Testing the harmonic approximation for a sech-type well in two-dimensional hyperbolic space

(a) A particle in two-dimensional hyperbolic space of curvature −1 has H = −∇² + V with V = −16 sech⁴r − 8 sech⁶r (ħ²/2m = 1), where r is the distance from a fixed point. E₀ is its lowest energy. Let C be the estimate of E₀ from the harmonic approximation at the minimum of V. Prove or refute the claim E₀ ≥ C.
(b) As in (a), with V = −16 sech⁴r − 12 sech⁶r.
(c) As in (a), with V = −16 sech⁴r − 60 sech⁶r.

Bounds are rounded outwards (lower ones down, upper ones up), and in the proof C is rounded towards E₀. Gaps and percentages come from the rounded numbers as printed.

(a) The ground state has no node, so work among radial states. Here ∇²ψ = ψ″ + ψ′ coth r, with weight sinh r. Put y = sech²r ∈ (0, 1], so that y′ = −2y tanh r, tanh²r = 1 − y and V = −16y² − 8y³.

V is least at r = 0, where V ≈ −24 + 56r², a 2-dimensional oscillator. So C = −24 + 2√56 = 4√14 − 24 > −9.04.

The state ψ = (sech r)^a has ⟨yⁿ⁺¹⟩/⟨yⁿ⟩ = (2a + 2n − 1)/(2a + 2n + 1), and kinetic energy 2a²/(2a + 1). So ⟨H⟩ = 2a²/(2a + 1) − 16(2a − 1)/(2a + 3) − 8(2a − 1)/(2a + 5), which has a minimum near a = 5.63, and a = 6 gives E₀ ≤ 72/13 − 176/15 − 88/17 = −37696/3315 < −11.37. That is less than C, so the claim is false.

A valid lower bound. For real W(r), integrating ‖ψ′ + Wψ‖² by parts gives H = A†A + U, with A = d/dr + W and U = V + div W − W², where div W = W′ + W coth r. As A†A ≥ 0, E₀ ≥ inf U, and a number lies under U if the difference can be written with no negative term. With W = ay tanh r, U = −ay + (−a² + 3a − 16)y² + (a² − 8)y³, and inf U is largest near a = 6.28. For W = 6y tanh r,
  div W = 18y² − 6y and W² = 36y² − 36y³
  U = −6y − 34y² + 28y³
  U + 63/5 = 63/5 − 6y − 34y² + 28y³ = 28y(y − 7/8)² + 15(y − 439/480)² + 163/3072 ≥ 0
so E₀ ≥ −63/5 = −12.6.

So −12.60 ≤ E₀ ≤ −11.37, a gap of 11% of the binding energy (11.7 below the continuum at 1/4). Numerically (uncertified) E₀ ≈ −11.413. On the same scale the lower bound misses it by 10%, and the upper by 0.37%. C ≈ −9.033 lies above the numerical E₀ by 20% of that scale.

(b) Put y = sech²r ∈ (0, 1], so that y′ = −2y tanh r, tanh²r = 1 − y and V = −16y² − 12y³.

V is least at r = 0, where V ≈ −28 + 68r², a 2-dimensional oscillator. So C = −28 + 2√68 = 4√17 − 28 > −11.508.

The state ψ = (sech r)^a has ⟨yⁿ⁺¹⟩/⟨yⁿ⟩ = (2a + 2n − 1)/(2a + 2n + 1), and kinetic energy 2a²/(2a + 1). So ⟨H⟩ = 2a²/(2a + 1) − 16(2a − 1)/(2a + 3) − 12(2a − 1)/(2a + 5), which has a minimum near a = 6.28, and a = 6 gives E₀ ≤ 72/13 − 176/15 − 132/17 = −46276/3315 < −13.959. That is less than C, so the claim is false.

A valid lower bound. With W = ay tanh r, U = −ay + (−a² + 3a − 16)y² + (a² − 12)y³, and inf U is largest near a = 6.98. For W = 7y tanh r,
  div W = 21y² − 7y and W² = 49y² − 49y³
  U = −7y − 44y² + 37y³
  U + 301/20 = 301/20 − 7y − 44y² + 37y³ = (y − 7/8)²(349/32 + 37y) + (315/32)(y − 33/40)² ≥ 0
so E₀ ≥ −301/20 = −15.05.

So −15.050 ≤ E₀ ≤ −13.959, a gap of 7.8% of the zero-point energy (14.0). Numerically (uncertified) E₀ ≈ −13.9961. On the same scale the lower bound misses it by 7.5%, and the upper by 0.27%. C ≈ −11.5076 lies above the numerical E₀ by 18% of that scale.

(c) Put y = sech²r ∈ (0, 1], so that y′ = −2y tanh r, tanh²r = 1 − y and V = −16y² − 60y³.

V is least at r = 0, where V ≈ −76 + 212r², a 2-dimensional oscillator. So C = −76 + 2√212 = 4√53 − 76 > −46.880.

The state ψ = (sech r)^a has ⟨yⁿ⁺¹⟩/⟨yⁿ⟩ = (2a + 2n − 1)/(2a + 2n + 1), and kinetic energy 2a²/(2a + 1). So ⟨H⟩ = 2a²/(2a + 1) − 16(2a − 1)/(2a + 3) − 60(2a − 1)/(2a + 5), which has a minimum near a = 12.2, and a = 12 gives E₀ ≤ 288/25 − 368/27 − 1380/29 < −49.695. That is less than C, so the claim is false.

A valid lower bound. With W = ay tanh r, U = −ay + (−a² + 3a − 16)y² + (a² − 60)y³, and inf U is largest near a = 13.1. For W = (27y/2) tanh r,
  div W = 81y²/2 − 27y/2 and W² = 729y²/4 − 729y³/4
  U = −27y/2 − 631y²/4 + 489y³/4
  U + 407/8 = 407/8 − 27y/2 − 631y²/4 + 489y³/4 = (y − 9/10)²(623/10 + 489y/4) + (103/250 − 153y/400) ≥ 0
so E₀ ≥ −407/8 = −50.875.

So −50.875 ≤ E₀ ≤ −49.695, a gap of 4.5% of the zero-point energy (26.3). Numerically (uncertified) E₀ ≈ −49.7261. On the same scale the lower bound misses it by 4.4%, and the upper by 0.12%. C ≈ −46.8796 lies above the numerical E₀ by 11% of that scale.